Bose–Hubbard model on the face-centred cubic lattice at filling 1

Each site of the infinite face-centred cubic lattice holds any number of bosons, n = b†b. A site has 12 neighbours.
H = −Σ_⟨ij⟩ K_ij + Σ u_i, with K_ij = b_i†b_j + h.c. and u = 10n(n − 1).
Bound e, the lowest energy per site at mean density ⟨n⟩ = 1.

Bounds and percentage ranges are rounded outwards (lower ends down, upper ends up). Gaps and other percentages come from the printed numbers.

Anderson's bound writes H as a sum of overlapping cluster Hamiltonians h, each at least its lowest level. Single bonds need no chemical potential here. Each h conserves N = Σ n, so small N can be diagonalized (levels at or near the minimum are rounded down, to certified floors). For the tail of large N, h is bounded by a sum of one-site floors, since ±K_ij ≤ n_i + n_j.
A bond has h = −K₁₂ + (1/12)(u₁ + u₂). On |1, 1⟩, |2, 0⟩ (symmetrized) it is [0, −2; −2, 5/3]. For N = 0…3 the lowest levels are 0, −1, −1.3334, −0.846. For whole n the floor is (5/6)n² − (11/6)n ≥ 0.7n − 26/15 on each end, so h ≥ 0.7N − 52/15, which is at least −0.6667 from N = 4 on. So e ≥ 6 × (−1.3334) ≥ −8.001.

For the star of bonds around a site, let h be 0.54u − 1.45n at the centre, plus the mean of 0.46u − 0.38n − 6K over its 12 neighbours. For N = 0…16 the lowest levels are 0, −2.612, −3.65, −4.46, −5.13, −5.697, −6.178, −6.582, −6.916, −7.183, −7.384, −7.519, −7.589, −7.5926, −7.528, −7.396, −7.196, and none is below −6.928 from there to N = 28. For whole n the floor is 5.4n² − 12.85n ≥ n − 8.45 on the centre and (23/60)n² − 0.915n ≥ n − 689/300 on each of 12 tips, so h ≥ N − 36.01, which is at least −7.01 from N = 29 on. The stars add up to H with u replaced by u − 1.83n, so e ≥ 1.83 − 7.5926 ≥ −5.763.

Trial states bound e from above. The best Gutzwiller product of one-site states that was found has probabilities P(0), P(1), … ≈ 0.217, 0.582, 0.185, 0.015, 0.001, <0.001, … with |⟨b⟩| = 0.92. From its unrounded amplitudes, on-site energy 4.6773 and hopping −10.0972 give e ≤ −5.419. Products of clusters of 2 sites, holding 1/12 of the bonds, give −5.426. Those of 3 sites, holding 1/6 of the bonds, give −5.433. Those of 4 sites, holding 1/4 of the bonds, give −5.440.

In the table, a cluster's bonds first have equal weights within a class, each with its share of its ends. Then each u, n and bond gets its own weight. The chemical potential is optimized for every entry. Sectors up to the listed N are certified one by one, on symmetric states, which hold the lowest level by Perron–Frobenius. A 4-clique is four mutually bonded sites, and also counts as two triangles on one bond. Gaps from the reweighted bounds to −5.440 are relative to T = 10.1, the size of the hopping energy in the cluster product.
clusters | sites | N ≤ | states in the largest sector | e ≥ (equal) | e ≥ (reweighted) | gap | seconds
bonds | 2 | 24 | 13 | −8.001 | −8.001 | 25% | 0.08
triangles | 3 | 7 | 8 | −7.040 | −7.040 | 16% | 0.06
4-cliques | 4 | 8 | 15 | −6.598 | −6.598 | 11% | 0.07
two triangles on one bond | 4, 4, 4 | 8 | 55 | −6.614 | −6.599 | 11% | 0.4
stars | 13 | 30 | 24064 | −5.768 | −5.763 | 3.2% | 20

Once averaged over the lattice's symmetries, a state has the same ⟨n⟩, ⟨u⟩ and ⟨K⟩ throughout each class, and reweighting exploits that. The optimum of the equally weighted stars has these uncertified averages:
part | averages | its best share of the class's u or K
α: 1 site of degree 12 | ⟨n⟩ = 1.00, ⟨u⟩ = 4.60 | 0.54
β: 12 sites of degree 1 | ⟨n⟩ = 1.00, ⟨u⟩ = 4.32 | 0.46
12 bonds α–β | ⟨K⟩ = 1.70 | 1.00
After reweighting, ⟨u⟩ = 4.47 on sites and ⟨K⟩ = 1.71 on bonds. Leaving the weights of n or of u unoptimized gives −5.764 or −5.768. With all weights free, also making equivalent sites agree on every P(n) up to n = 4 adds nothing visible. At the reweighted optimum (−5.763) the 13-site cluster has N = 13, and P(n) ≈ 0.209, 0.595, 0.183, 0.013, <0.001, … on a site of degree 12, against 0.217, 0.583, 0.185, 0.015, <0.001, … in the cluster product. Thus −5.763 ≤ e ≤ −5.440, and the Gutzwiller bound is too high by 0.20% to 3.5% of T.

With the hopping scaled by s, using reweighted 4-cliques:
s | e ≥ | Gutzwiller e ≤ | its largest |⟨b⟩|
1/4 | −0.401 | 0.000 | 0
1/2 | −1.849 | −0.934 | 0.76
3/4 | −4.057 | −2.998 | 0.87
5/4 | −9.293 | −8.012 | 0.94
3/2 | −12.072 | −10.704 | 0.95
2 | −17.768 | −16.263 | 0.97
As e is concave in s, the true hopping energy at s = 1 is at least (−17.768 + 5.44)/1 = −12.328 and at most (−5.44 + 1.849)/0.5 = −7.182.